Closed-walk bounds for the Γ-matrix Kitaev model on a bond-depleted simple cubic lattice, K = (1, 3, 1)

Spins 3/2, each with five anticommuting Hermitian matrices Γ that square to 1, sit on an infinite simple cubic lattice with 2/9 of its bonds removed. Its 3D cell has six sites (A1 to A4, B1, B2), and B1(−1,0,0) is B1 shifted by (−1,0,0) cells. Each cell's 14 bonds form three symmetry classes:
class 1, K₁ = 1: A1–B1, A1–B1(−1,0,0), A2–B1, A2–B1(−1,0,0), A3–B2, A3–B2(1,0,0), A4–B2, A4–B2(1,0,0) (making one-dimensional strands)
class 2, K₂ = 3: A1–A2(0,0,1), A1–A2(−1,0,1), A3–A4(0,0,1), A3–A4(−1,0,1) (making chains)
class 3, K₃ = 1: A1–A3, A2–A4(0,1,0) (making dimers)
A site uses a different Γ for each of its bonds in H = Σ K ΓᵢΓⱼ. Bound the ground-state energy per site, e, without assuming a flux sector.

Bounds are rounded outwards (lower ones down, upper ones up). Gaps come from the printed bounds.

Kitaev's mapping turns H into free Majorana fermions with conserved bond signs uᵢⱼ = −uⱼᵢ = ±1. For the best signs, e = −⟨|ε|⟩/2, averaged over the eigenvalues ε of Mᵢⱼ = iKuᵢⱼ. Row sums show |ε| ≤ 9. The moments μₙ = ⟨εⁿ⟩ count closed walks, and odd loops cancel against their reverses. Let w₁, w₂, w₃, w₄, w₅, w₆, w₇ be the mean product of iu around these loops, from −1 (π flux) to 1:
w₁: A1–B1–A1(1,0,0)–A2(0,0,1), four squares a cell
w₂: A1–B1–A2–B1(−1,0,0), two squares a cell
w₃: A1–A3–A4(0,0,1)–A3(1,0,0)–A1(1,0,0)–A2(0,0,1), two hexagons a cell
w₄: A1–A2(0,0,1)–A1(1,0,0)–B1–A2–B1(−1,0,0), eight hexagons a cell
w₅: A1–B1–A1(1,0,0)–A2(1,0,1)–B1(0,0,1)–A2(0,0,1), four hexagons a cell
w₆: A1–A3–A4(0,0,1)–A3(1,0,0)–A1(1,0,0)–B1, four hexagons a cell
w₇: A1–A3–B2(1,0,0)–A3(1,0,0)–A1(1,0,0)–B1, two hexagons a cell
With ΣK² = 21 at A1 and 4 at B1,
  μ₂ = 46/3
  μ₄ = 1462/3 + 48w₁ + (8/3)w₂
  μ₆ = 53638/3 + 3384w₁ + 184w₂ + 324w₃ + 144w₄ + 72w₅ + 72w₆ + 4w₇
  μ₈ = 701514 + 193920w₁ + (33040/3)w₂ + 38016w₃ + 13632w₄ + 7584w₅ + 8352w₆ + (1376/3)w₇ + 9584v
where −1 ≤ v ≤ 1 averages the 126 further loops a cell that 8 steps can trace.

Cauchy–Schwarz gives e ≥ −√μ₂/2 ≥ −1.9579. An even polynomial that touches t = |ε| from above at 2 and 6 uses more:
  10944 + 3760t² − 92t⁴ + t⁶ − 12288t = (t − 2)²(t − 6)²(76 + 16t + t²) ≥ 0.
Averaging gives 12288⟨|ε|⟩ ≤ 41642 − 1032w₁ − (184/3)w₂ + 324w₃ + 144w₄ + 72w₅ + 72w₆ + 4w₇, which is at most 130054/3, at w₁ = −1, w₂ = −1, w₃ = 1, w₄ = 1, w₅ = 1, w₆ = 1 and w₇ = 1. So e ≥ −65027/36864 > −1.7640.

For a trial sector, take u = 1 along each bond as listed, but −1 on A1–B1, A3–B2, A2(0,0,1)–B1(−1,0,1), A4(0,0,1)–B2(1,0,1), A1(0,0,1)–A2(−1,0,2) and A3(0,0,1)–A4(−1,0,2), repeated by (1,0,0), (1,0,−2) and (0,1,0). Then w₁ = −1, w₂ = −1, w₃ = 1, w₄ = 1, w₅ = 1, w₆ = −1 and w₇ = 1, and this sector has μ₄ = 1310/3 and μ₆ = 44350/3. Hölder's inequality gives e ≤ −√(μ₂³/μ₄)/2 ≤ −1.4366, and polynomials under |ε| of degree 8 and 32 give −1.5716 and −1.6747. An uncertified band sum is −1.6837.

Any even polynomial above |ε| on [0, 9] bounds e from below once every loop is given its worst flux. A linear program picks one of each degree, and Sturm's theorem checks it. The last two columns describe the uncertified optimum, and like the gap they use the loop relations.
degree | loop types | e ≥ | with loop relations | relative gap to −1.6747 | touches at t | w₁, w₂, w₃, w₄
2 | 0 | −1.9579 | −1.9579 | 17% | 3.9 | –
4 | 2 | −1.8738 | −1.8738 | 12% | 3.5, 9.0 | −1, −1
6 | 7 | −1.7597 | −1.7549 | 4.8% | 2.3, 5.9 | −1, −1, 1, 1
8 | 31 | −1.7487 | −1.7416 | 4.0% | 2.1, 5.7, 9.0 | −1, −1, 1, 1
10 | 175 | −1.7362 | −1.7122 | 2.2% | 1.6, 4.6, 6.5 | −1, −1, 1, 1
Loops of types 1 and 3 merge into one of type 6, whose sign is their product. That relation requires −w₁ + w₃ + w₆ ≤ 1. Without the relations, the optimum at degree 6 has w₁ = −1, w₃ = 1 and w₆ = 1, which makes the left side 3.

The best lower bound is the table's entry for degree 10 with loop relations, from a separate polynomial that isn't printed. So −1.7122 ≤ e ≤ −1.6747. At degree 10 with the loop relations, w₁ ≥ −0.28 would force e ≥ −1.6744, so over 64% of those squares have π flux. The 0.0375 between the bounds is too wide for this energy argument to fix the sign of w₂ or w₃. Only w₁, w₂ and w₃ were tested in this way.